Local energies for the spin-1/2 XXZ model on a graph of six sites and nine bonds

The bonds ⟨ij⟩ are 1–2, 1–3, 1–4, 2–4, 2–5, 3–4, 3–5, 4–6, 5–6. H = Σ J [Δ SᵢᶻSⱼᶻ − SᵢˣSⱼˣ − SᵢʸSⱼʸ], in the sector whose total Sᶻ is N below its maximum. Enclose the lowest eigenvalue E₀ for
  (a) N = 2; J = 8 on 1–4, 2–5, 3–5, 5–6 and 4 elsewhere; Δ = 1
  (b) N = 2; J = 4; Δ = −2

Bounds are rounded outwards (lower ones down, upper ones up). Percentages come from the rounded numbers as printed.

(a) No off-diagonal element is positive, so by Perron–Frobenius some ground state is nonnegative and has every symmetry. Up to the site permutation (2 3), the amplitudes (with their weights) are ψ₁ on ↓↓↑↑↑↑ (2), ψ₂ on ↓↑↑↓↑↑ (1), ψ₃ on ↓↑↑↑↓↑ (1), ψ₄ on ↓↑↑↑↑↓ (1), ψ₅ on ↑↓↓↑↑↑ (1), ψ₆ on ↑↓↑↓↑↑ (2), ψ₇ on ↑↓↑↑↓↑ (2), ψ₈ on ↑↓↑↑↑↓ (2), ψ₉ on ↑↑↑↓↓↑ (1), ψ₁₀ on ↑↑↑↓↑↓ (1), ψ₁₁ on ↑↑↑↑↓↓ (1). The weight w counts the configurations that share an amplitude. H is symmetric for the squared norm Σ wψ², and ⟨H⟩ = Σ wψ(Hψ)/Σ wψ². On the amplitudes, H acts as
  (Hψ)₁ = ψ₁ − 2ψ₂ − 4ψ₃ − 2ψ₅ − 4ψ₆
  (Hψ)₂ = −4ψ₁ + 3ψ₂ − 2ψ₄ − 4ψ₆
  (Hψ)₃ = −8ψ₁ − 7ψ₃ − 4ψ₄ − 4ψ₇ − 4ψ₉
  (Hψ)₄ = −2ψ₂ − 4ψ₃ − ψ₄ − 4ψ₈ − 4ψ₁₀
  (Hψ)₅ = −4ψ₁ − 3ψ₅ − 4ψ₆ − 8ψ₇
  (Hψ)₆ = −4ψ₁ − 2ψ₂ − 2ψ₅ − ψ₆ − 2ψ₈ − 4ψ₉
  (Hψ)₇ = −2ψ₃ − 4ψ₅ + ψ₇ − 4ψ₈ − 2ψ₉
  (Hψ)₈ = −2ψ₄ − 2ψ₆ − 4ψ₇ − ψ₈ − 2ψ₁₀ − 4ψ₁₁
  (Hψ)₉ = −4ψ₃ − 8ψ₆ − 4ψ₇ − 9ψ₉ − 4ψ₁₀ − 2ψ₁₁
  (Hψ)₁₀ = −4ψ₄ − 4ψ₈ − 4ψ₉ + ψ₁₀
  (Hψ)₁₁ = −8ψ₈ − 2ψ₉ + 3ψ₁₁
The row sums are −11, −7, −27, −15, −19, −15, −11, −15, −31, −11, −7, so E₀ ≥ −31 (Gershgorin).

For any positive ψ, the lowest level is a weighted average of the entry-by-entry ratios Hψ/ψ, as the overlap of ψ with that nonnegative ground state shows. So the least ratio is a lower bound (Barta), while ⟨H⟩ is an upper bound. ψ = (2, 1, 4, 2, 2, 2, 2, 2, 5, 2, 2) gives Hψ = (−28, −17, −80, −36, −38, −40, −32, −30, −97, −34, −20), with ratios −14, −17, −20, −18, −19, −20, −16, −15, −19.4, −17, −10. The least gives E₀ ≥ −20, and ⟨H⟩ = (−112 − 17 − 320 − 72 − 76 − 160 − 128 − 120 − 485 − 68 − 40)/(8 + 1 + 16 + 4 + 4 + 8 + 8 + 8 + 25 + 4 + 4) = −799/45 ≤ −17.7555.

ψ = (6, 4, 15, 7, 7, 8, 6, 5, 19, 7, 4) gives Hψ = (−108, −58, −281, −123, −125, −140, −110, −89, −355, −117, −66), with ratios of about −18, −14.5, −18.73, −17.57, −17.86, −17.5, −18.33, −17.8, −18.68, −16.71, −16.5. The least gives E₀ ≥ −281/15 ≥ −18.7334, and ⟨H⟩ = (−1296 − 232 − 4215 − 861 − 875 − 2240 − 1320 − 890 − 6745 − 819 − 264)/(72 + 16 + 225 + 49 + 49 + 128 + 72 + 50 + 361 + 49 + 16) ≤ −18.1757.

Hence −18.7334 ≤ E₀ ≤ −18.1757, a gap of 6.1% of the trial energy's depth below the best unsymmetrized configuration (at −9). Numerically (uncertified) E₀ ≈ −18.2135, so the lower bound has 93% of the slack.

(b) Now
  (Hψ)₁ = −2ψ₁ − 2ψ₂ − 2ψ₃ − 2ψ₅ − 2ψ₆
  (Hψ)₂ = −4ψ₁ + 2ψ₂ − 2ψ₄ − 4ψ₆
  (Hψ)₃ = −4ψ₁ + 6ψ₃ − 2ψ₄ − 4ψ₇ − 2ψ₉
  (Hψ)₄ = −2ψ₂ − 2ψ₃ + 2ψ₄ − 4ψ₈ − 2ψ₁₀
  (Hψ)₅ = −4ψ₁ + 6ψ₅ − 4ψ₆ − 4ψ₇
  (Hψ)₆ = −2ψ₁ − 2ψ₂ − 2ψ₅ + 2ψ₆ − 2ψ₈ − 2ψ₉
  (Hψ)₇ = −2ψ₃ − 2ψ₅ − 2ψ₇ − 2ψ₈ − 2ψ₉
  (Hψ)₈ = −2ψ₄ − 2ψ₆ − 2ψ₇ + 2ψ₈ − 2ψ₁₀ − 2ψ₁₁
  (Hψ)₉ = −2ψ₃ − 4ψ₆ − 4ψ₇ + 10ψ₉ − 2ψ₁₀ − 2ψ₁₁
  (Hψ)₁₀ = −2ψ₄ − 4ψ₈ − 2ψ₉ − 2ψ₁₀
  (Hψ)₁₁ = −4ψ₈ − 2ψ₉ − 6ψ₁₁
The row sums are −10, −8, −6, −8, −6, −8, −10, −8, −4, −10, −12, so E₀ ≥ −12.

ψ = (4, 4, 3, 4, 4, 4, 4, 4, 3, 4, 6) gives Hψ = (−38, −32, −28, −30, −24, −30, −36, −36, −28, −38, −58), with ratios of about −9.5, −8, −9.33, −7.5, −6, −7.5, −9, −9, −9.33, −9.5, −9.67. The least gives E₀ ≥ −29/3 ≥ −9.6667, and ⟨H⟩ = (−304 − 128 − 84 − 120 − 96 − 240 − 288 − 288 − 84 − 152 − 348)/(32 + 16 + 9 + 16 + 16 + 32 + 32 + 32 + 9 + 16 + 36) = −26/3 ≤ −8.6666.

ψ = (9, 8, 8, 9, 8, 8, 10, 11, 8, 11, 20) gives Hψ = (−82, −70, −62, −80, −60, −72, −90, −94, −70, −100, −180), with ratios of about −9.11, −8.75, −7.75, −8.89, −7.5, −9, −9, −8.55, −8.75, −9.09, −9. The least gives E₀ ≥ −82/9 ≥ −9.1112, and ⟨H⟩ = (−1476 − 560 − 496 − 720 − 480 − 1152 − 1800 − 2068 − 560 − 1100 − 3600)/(162 + 64 + 64 + 81 + 64 + 128 + 200 + 242 + 64 + 121 + 400) = −7006/795 ≤ −8.8125.

Hence −9.1112 ≤ E₀ ≤ −8.8125, a gap of 11% of the trial energy's depth below the best unsymmetrized configuration (at −6). Numerically E₀ ≈ −8.8243, so the lower bound has 96% of the slack.